Sum-rule bounds on the polarizability of the methyl anion

The methyl anion, CH₃⁻, has three equal bonds from C, spaced evenly about the z axis at the polar angle ∠HCz, one of them in the yz plane. It has C–H = 1.14 Å and ∠HCz = 62°. Ĥ is the Coulomb Hamiltonian of 8 electrons (2 more are frozen) in 8 orbitals: 2a₁² 1e⁴ 3a₁² of Hartree–Fock (RHF) in aug-cc-pVDZ, and the 4 virtual combinations spanning their coupled response to an electric field along x. Its rounded integrals define a finite-basis problem, not the continuum one. Energies are in Eh, with totals counted from E(RHF) = −39.508 Eh. The Fock levels are 2a₁ −0.615 (54% on C), 1e −0.234 (54% on H), 3a₁ −0.046 (94% on C), v₁ 0.350, v₂ 0.356, v₃ 0.523 and v₄ 0.585. Percentages are uncertified weights of orbitals on sets of like atoms and, below, of vectors in excitations i → a of the RHF determinant (only the largest are listed).

ψ is the lowest of 900 ¹A′ states (in Cs). An excited state n, at ω above it, has strength s = |⟨n|X|ψ⟩|², where X sums the electrons' coordinates. Bound α_xx = 2Σs/ω in atomic units, from the sums m_k = Σsωᵏ, which are expectation values in ψ, and a sharp floor under ω. Bounds are rounded outwards. Widths are taken from the printed bounds; other table entries, intermediate steps and diagnostics use unrounded values.

X takes ψ into 864 excited ¹A″ states, as 40% 1e → v₂, 29% 3a₁ → v₁ and 11% 1e → v₄. The lowest (93% 3a₁ → v₁) has ω ≥ Δ = 0.198. Both ψ and Δ come from an untimed diagonalization, and are then verified. The sums are m₀ = 5.98005, m₁ = 2.26143, m₂ = 0.971737 and m₃ = 0.483030. Putting every ω at Δ gives Unsöld's α_xx ≤ 2m₀/Δ = 11.960/0.198 ≈ 60.5. The mean is a₁ = m₁/m₀ = 0.37816, so by convexity α_xx ≥ 11.960/0.37816 ≈ 31.6. With the variance b₁² = m₂/m₀ − a₁² ≈ 0.01949, the worst case is a 2×2 matrix with elements a₁, b₁ and a* that has one level at Δ. That needs a* = 0.198 + 0.01949/(0.37816 − 0.198) ≈ 0.3062, so α_xx ≤ 11.960/(0.37816 − 0.01949/0.3062) ≈ 38.1. From m₃ the true element is a₂ ≈ 0.6133, and 11.960/(0.37816 − 0.01949/0.6133) ≈ 34.5 is a lower bound again. In general the sums through m_2k fix k Lanczos steps, and α_xx = 2m₀/(a₁ − b₁²/(a₂ − b₂²/…)). As the derivatives of 1/ω alternate in sign, this is too low when cut off after a_k (Gauss), and too high when closed by the a* that puts a pole at Δ (Radau):
k | a_k | b_k | a* | α_xx ≥ | ≤ | width/middle
1 | 0.3782 | 0.1396 | 0.3062 | 31.6 | 38.1 | 19%
2 | 0.6133 | 0.3727 | 0.6504 | 34.5 | 36.4 | 5.4%
3 | 1.142 | 0.5635 | 0.8440 | 35.33 | 35.92 | 1.7%
4 | 1.406 | 0.6847 | 1.033 | 35.60 | 35.81 | 0.59%
5 | 1.666 | 0.9299 | 1.563 | 35.700 | 35.783 | 0.23%
6 | 2.105 | 0.9242 | 1.774 | 35.750 | 35.778 | 0.078%
7 | 2.555 | 1.173 | 1.959 | 35.7668 | 35.7758 | 0.025%

The 7 steps take 4 ms. At k = 2, Gauss puts the rounded strengths 4.916 at 0.313 and 1.064 at 0.678, and Radau 1.575 at 0.198, 4.268 at 0.424 and 0.137 at 1.020. The uncertified spectrum's main lines are 1.08 at 0.199 (93% 3a₁ → v₁), 2.19 at 0.335 (92% 1e → v₂) and 1.10 at 0.376 (51% 3a₁ → v₄). Radau's pole at Δ gives 44% of its bound, and the real level 30% of α_xx. The upper side has 30% of the unrounded slack. The oscillator strengths sum to 2m₁ = 4.52, against 8 active electrons.

For comparison, coupled Hartree–Fock with all electrons and all of aug-cc-pVDZ gives α_xx = 33.2 (uncertified). At a frequency ν < 0.198, 2/ω becomes 1/(ω − ν) + 1/(ω + ν). At k = 7, the ν² coefficient of α_xx lies in [453.3, 456.4], and α_xx(ν) in:
ν | k = 1 | k = 2 | k = 7
0.059 | [32.4, 40.5] | [35.7, 38.3] | [37.451, 37.476]
0.12 | [35.1, 52.2] | [40.0, 47.4] | [44.77, 44.98]
0.18 | [40.8, 148.4] | [50.2, 116.6] | [84.2, 94.9]